Anticommuting sets for a compass model on a graph of five sites and seven bonds

Each site has a spin ½ with Pauli matrices X, Y, Z, and a string is a product of these. Enclose the lowest eigenvalue E₀ of
  (a) H = −2X₁X₂ − 2Z₁Z₃ − Y₂Y₃ − 2Z₂Z₄ − 2Y₂Y₅ − 2X₃X₄ − 2X₃X₅
  (b) H = X₁X₂ + Y₁Y₃ + X₂X₃ + Y₂Y₄ + Z₂Z₅ + Z₃Z₄ + X₃X₅
  (c) H = −X₁X₂ − Z₁Z₃ − Y₂Y₃ − Z₂Z₄ − X₂X₅ − X₃X₄ − Z₃Z₅

Bounds are rounded outwards (lower ones down, upper ones up). Percentages come from the rounded numbers as printed.

(a) Giving each term its own lowest eigenvalue, E₀ ≥ −13. These terms anticommute:
  X₁X₂ with Z₁Z₃, Y₂Y₃, Z₂Z₄, Y₂Y₅
  Z₁Z₃ with Y₂Y₃, X₃X₄, X₃X₅
  Y₂Y₃ with Z₂Z₄, X₃X₄, X₃X₅
  Z₂Z₄ with Y₂Y₅, X₃X₄
  Y₂Y₅ with X₃X₅
A sum Σ aP of mutually anticommuting strings squares to Σ a², so it is at least −√(Σ a²). Splitting the terms into such groups,
  −2X₁X₂ − 2Z₂Z₄ − 2Y₂Y₅ ≥ −√(4 + 4 + 4) = −2√3
  −2Z₁Z₃ − Y₂Y₃ − 2X₃X₄ ≥ −√(4 + 1 + 4) = −3
  −2X₃X₅ ≥ −2
and E₀ ≥ −5 − 2√3 ≥ −8.4642.

Putting a = ⟨P⟩ gives Σ⟨P⟩² ≤ 1 on any such set. These inequalities can be added with weights, even where the sets overlap. The weighted sets
  3 × {Z₁Z₃, Y₂Y₃, X₃X₄}
  1 × {Y₂Y₃, Z₂Z₄, X₃X₄}
  3 × {Z₁Z₃, Y₂Y₃, X₃X₅}
  5 × {X₁X₂, Z₂Z₄, Y₂Y₅}
  1 × {Y₂Y₅, X₃X₅}
add up to 5⟨X₁X₂⟩² + 6⟨Z₁Z₃⟩² + 7⟨Y₂Y₃⟩² + 6⟨Z₂Z₄⟩² + 6⟨Y₂Y₅⟩² + 4⟨X₃X₄⟩² + 4⟨X₃X₅⟩² ≤ 13. By Cauchy–Schwarz, with each squared coupling divided by its coefficient in that sum,
  ⟨H⟩² ≤ 13·(4/5 + 4/6 + 1/7 + 4/6 + 4/6 + 4/4 + 4/4) = 2249/35,
so E₀ ≥ −8.0161.

For an upper bound, take these blocks side by side (unnormalized, with Z = 1 on ↑):
  3|↑↑⟩ + 2|↑↓⟩ − 2|↓↑⟩ − 3|↓↓⟩ on sites 1 and 3, with ⟨X₁⟩ = −12/13, ⟨X₃⟩ = 12/13, ⟨Y₃⟩ = 0, ⟨Z₁Z₃⟩ = 5/13
  3|↑↑↑⟩ + 2|↑↑↓⟩ + 2|↑↓↑⟩ + |↑↓↓⟩ − |↓↑↑⟩ − 2|↓↑↓⟩ − 2|↓↓↑⟩ − 3|↓↓↓⟩ on sites 2, 4 and 5, with ⟨X₂⟩ = −7/9, ⟨Y₂⟩ = 0, ⟨X₄⟩ = ⟨X₅⟩ = 8/9, ⟨Y₂Y₅⟩ = ⟨Z₂Z₄⟩ = 4/9
A term's mean is the product of its parts' means in the blocks. This gives ⟨H⟩ = −2·(−12/13)·(−7/9) − 2·(5/13) − 2·(4/9) − 2·(4/9) − 2·(12/13)·(8/9) − 2·(12/13)·(8/9) = −850/117 ≤ −7.2649.

Hence −8.0161 ≤ E₀ ≤ −7.2649, a gap of 10% of the trial energy's depth below the spectrum's mean (at 0). Numerically (uncertified) E₀ ≈ −7.4866, so the lower bound has 70% of the slack.

(b) Term by term, E₀ ≥ −7. These terms anticommute:
  X₁X₂ with Y₁Y₃, Y₂Y₄, Z₂Z₅
  Y₁Y₃ with X₂X₃, Z₃Z₄, X₃X₅
  X₂X₃ with Y₂Y₄, Z₂Z₅, Z₃Z₄
  Y₂Y₄ with Z₂Z₅, Z₃Z₄
  Z₂Z₅ with X₃X₅
  Z₃Z₄ with X₃X₅
Grouping the terms,
  X₂X₃ + Y₂Y₄ + Z₂Z₅ ≥ −√(1 + 1 + 1) = −√3
  Y₁Y₃ + Z₃Z₄ + X₃X₅ ≥ −√(1 + 1 + 1) = −√3
  X₁X₂ ≥ −1
and E₀ ≥ −1 − 2√3 ≥ −4.4642.

The weighted sets
  1 × {Y₁Y₃, X₂X₃, Z₃Z₄}
  2 × {Y₁Y₃, Z₃Z₄, X₃X₅}
  2 × {X₁X₂, Y₂Y₄, Z₂Z₅}
  1 × {X₂X₃, Y₂Y₄, Z₂Z₅}
add up to 2⟨X₁X₂⟩² + 3⟨Y₁Y₃⟩² + 2⟨X₂X₃⟩² + 3⟨Y₂Y₄⟩² + 3⟨Z₂Z₅⟩² + 3⟨Z₃Z₄⟩² + 2⟨X₃X₅⟩² ≤ 6. By Cauchy–Schwarz,
  ⟨H⟩² ≤ 6·(1/2 + 1/3 + 1/2 + 1/3 + 1/3 + 1/3 + 1/2) = 17,
so E₀ ≥ −√17 ≥ −4.1232.

For an upper bound, take these blocks side by side:
  5|↑↑⟩ + 6|↑↓⟩ + 3|↓↑⟩ + 7|↓↓⟩ on sites 1 and 3, with ⟨X₁⟩ = 114/119, ⟨X₃⟩ = 6/7, ⟨Z₃⟩ = −3/7, ⟨Y₁Y₃⟩ = −2/7
  4|↑↑↑⟩ − 6|↑↑↓⟩ + |↑↓↑⟩ − |↑↓↓⟩ − 6|↓↑↑⟩ + 4|↓↑↓⟩ + |↓↓↑⟩ − |↓↓↓⟩ on sites 2, 4 and 5, with ⟨X₂⟩ = −23/27, ⟨Z₄⟩ = 25/27, ⟨X₅⟩ = −25/27, ⟨Y₂Y₄⟩ = ⟨Z₂Z₅⟩ = −10/27
This gives ⟨H⟩ = (114/119)·(−23/27) − 2/7 + (−23/27)·(6/7) − 10/27 − 10/27 + (−3/7)·(25/27) + (6/7)·(−25/27) ≤ −3.7631.

Hence −4.1232 ≤ E₀ ≤ −3.7631, a gap of 9.6% of the trial energy's depth below the spectrum's mean (at 0). Numerically E₀ ≈ −4.0263, so the upper bound has 73% of the slack.

(c) Term by term, E₀ ≥ −7. These terms anticommute:
  X₁X₂ with Z₁Z₃, Y₂Y₃, Z₂Z₄
  Z₁Z₃ with Y₂Y₃, X₃X₄
  Y₂Y₃ with Z₂Z₄, X₂X₅, X₃X₄, Z₃Z₅
  Z₂Z₄ with X₂X₅, X₃X₄
  X₂X₅ with Z₃Z₅
  X₃X₄ with Z₃Z₅
Grouping the terms,
  −X₁X₂ − Z₁Z₃ ≥ −√(1 + 1) = −√2
  −Y₂Y₃ − X₃X₄ − Z₂Z₄ ≥ −√(1 + 1 + 1) = −√3
  −X₂X₅ − Z₃Z₅ ≥ −√(1 + 1) = −√2
and E₀ ≥ −2√2 − √3 ≥ −4.5605.

The weighted sets
  1 × {Z₁Z₃, Y₂Y₃, X₃X₄}
  1 × {X₁X₂, Y₂Y₃, Z₂Z₄}
  1 × {Y₂Y₃, X₂X₅, Z₃Z₅}
add up to ⟨X₁X₂⟩² + ⟨Z₁Z₃⟩² + 3⟨Y₂Y₃⟩² + ⟨Z₂Z₄⟩² + ⟨X₂X₅⟩² + ⟨X₃X₄⟩² + ⟨Z₃Z₅⟩² ≤ 3. By Cauchy–Schwarz,
  ⟨H⟩² ≤ 3·(1 + 1 + 1/3 + 1 + 1 + 1 + 1) = 19,
so E₀ ≥ −√19 ≥ −4.3589.

For an upper bound, start from the uniform mixture with X₁X₂ = X₃X₄ = X₂X₅ = 1. With c = cos θ and s = sin θ, U = exp(iθG/2) has U†PU = cP + i·sPG if P anticommutes with G. Apply U in turn for
  G = X₂Z₃Y₅, c₁ = 15/17, s₁ = 8/17
  G = Y₁X₂Z₃, c₂ = 15/17, s₂ = 8/17
  G = X₁Z₂Y₃, c₃ = 24/25, s₃ = −7/25
  G = Y₂Z₄X₅, c₄ = 24/25, s₄ = 7/25
Only products of the fixed strings have nonzero means in the starting state, so ⟨X₁X₂⟩ = c₂c₃c₄ = 1728/2125, ⟨Z₁Z₃⟩ = s₂ = 8/17, ⟨Y₂Y₃⟩ = −c₂s₃ = 21/85, ⟨Z₂Z₄⟩ = c₁c₃s₄ = 504/2125, ⟨X₂X₅⟩ = c₁c₃c₄ = 1728/2125, ⟨X₃X₄⟩ = c₁c₂c₃c₄ = 5184/7225, ⟨Z₃Z₅⟩ = s₁c₃c₄ = 4608/10625. This gives ⟨H⟩ = −1728/2125 − 8/17 − 21/85 − 504/2125 − 1728/2125 − 5184/7225 − 4608/10625 ≤ −3.7323.

Hence −4.3589 ≤ E₀ ≤ −3.7323, a gap of 17% of the trial energy's depth below the spectrum's mean (at 0). Numerically E₀ ≈ −3.9598, so the lower bound has 64% of the slack.